Squares of differential operators for a position-dependent mass

(a) On the line, with p = −i d/dx, let H = 2px²p + p² + 3x⁴ − 3x². Enclose E₀, the infimum of ⟨H⟩.
(b) As in (a), with H = 2px²p + p² + 4x⁴ − 3x².
(c) As in (a), with H = 2px²p + p² + 6x⁴ − 3x².

Bounds are rounded outwards (lower ones down, upper ones up). Gaps and percentages come from the rounded numbers as printed.

(a) H is real, so take ψ real. Products are reduced by parts: ∫fψψ′ = −½∫f′ψ².

The squares
  3‖x²ψ − (2/3)ψ‖² = ⟨3x⁴ − 4x² + 4/3⟩
  2‖xψ′‖² = ⟨2px²p⟩
  ‖ψ′ + xψ‖² = ⟨p² + x² − 1⟩
add up to ⟨H + 1/3⟩, so E₀ ≥ −1/3 > −0.334.

Mixing xψ′ into the squares does better:
  3‖x²ψ + (29/36)xψ′ + (5/36)ψ‖² = ⟨(841/432)px²p + 3x⁴ − (77/12)x² − 5/18⟩
  (23/432)‖xψ′ − (1/23)ψ‖² = ⟨(23/432)px²p + 1/414⟩
  ‖ψ′ + (11/6)xψ‖² = ⟨p² + (121/36)x² − 11/6⟩
  (1/18)‖xψ‖² = ⟨(1/18)x²⟩
These add up to ⟨H − 97/46⟩, so E₀ ≥ 97/46 > 2.108.

The state e^(−3x²/4) has ⟨px²p⟩ = 3/4, ⟨p²⟩ = 3/4, ⟨x⁴⟩ = 1/3 and ⟨x²⟩ = 1/3, so E₀ ≤ 3/2 + 3/4 + 1 − 1 = 9/4 = 2.25.

So 2.108 ≤ E₀ ≤ 2.250, a gap of 7.2% of the height above the least value of H's Weyl symbol (1.96). Numerically (uncertified) E₀ ≈ 2.2137. On the same scale the lower bounds −0.334 and 2.108 miss it by 130% and 5.4%, and the upper by 1.9%.

(b) The squares
  4‖x²ψ − (1/2)ψ‖² = ⟨4x⁴ − 4x² + 1⟩
  2‖xψ′‖² = ⟨2px²p⟩
  ‖ψ′ + xψ‖² = ⟨p² + x² − 1⟩
add up to ⟨H⟩, so E₀ ≥ 0.

Mixing xψ′ into the squares does better:
  4‖x²ψ + (7/10)xψ′ + (1/10)ψ‖² = ⟨(49/25)px²p + 4x⁴ − (38/5)x² − 6/25⟩
  (1/25)‖xψ′ + (1/2)ψ‖² = ⟨(1/25)px²p − 1/100⟩
  ‖ψ′ + (21/10)xψ‖² = ⟨p² + (441/100)x² − 21/10⟩
  (19/100)‖xψ‖² = ⟨(19/100)x²⟩
These add up to ⟨H − 47/20⟩, so E₀ ≥ 47/20 = 2.35.

The state e^(−x²) has ⟨px²p⟩ = 3/4, ⟨p²⟩ = 1, ⟨x⁴⟩ = 3/16 and ⟨x²⟩ = 1/4, so E₀ ≤ 3/2 + 1 + 3/4 − 3/4 = 5/2 = 2.5.

So 2.350 ≤ E₀ ≤ 2.500, a gap of 7.4% of the height above the least value of H's Weyl symbol (2.03). Numerically (uncertified) E₀ ≈ 2.4650. On the same scale the lower bounds 0.000 and 2.350 miss it by 121% and 5.7%, and the upper by 1.7%.

(c) The squares
  6‖x²ψ − (1/3)ψ‖² = ⟨6x⁴ − 4x² + 2/3⟩
  2‖xψ′‖² = ⟨2px²p⟩
  ‖ψ′ + xψ‖² = ⟨p² + x² − 1⟩
add up to ⟨H − 1/3⟩, so E₀ ≥ 1/3 > 0.333.

Mixing xψ′ into the squares does better:
  6‖x²ψ + (41/72)xψ′ + (1/12)ψ‖² = ⟨(1681/864)px²p + 6x⁴ − (37/4)x² − 35/144⟩
  (47/864)‖xψ′ + (42/47)ψ‖² = ⟨(47/864)px²p − 35/6768⟩
  ‖ψ′ + (5/2)xψ‖² = ⟨p² + (25/4)x² − 5/2⟩
These add up to ⟨H − 775/282⟩, so E₀ ≥ 775/282 > 2.748.

The state e^(−5x²/4) has ⟨px²p⟩ = 3/4, ⟨p²⟩ = 5/4, ⟨x⁴⟩ = 3/25 and ⟨x²⟩ = 1/5, so E₀ ≤ 3/2 + 5/4 + 18/25 − 3/5 = 287/100 = 2.87.

So 2.748 ≤ E₀ ≤ 2.870, a gap of 5.5% of the height above the least value of H's Weyl symbol (2.20). Numerically (uncertified) E₀ ≈ 2.8259. On the same scale the lower bounds 0.333 and 2.748 miss it by 113% and 3.5%, and the upper by 2.0%.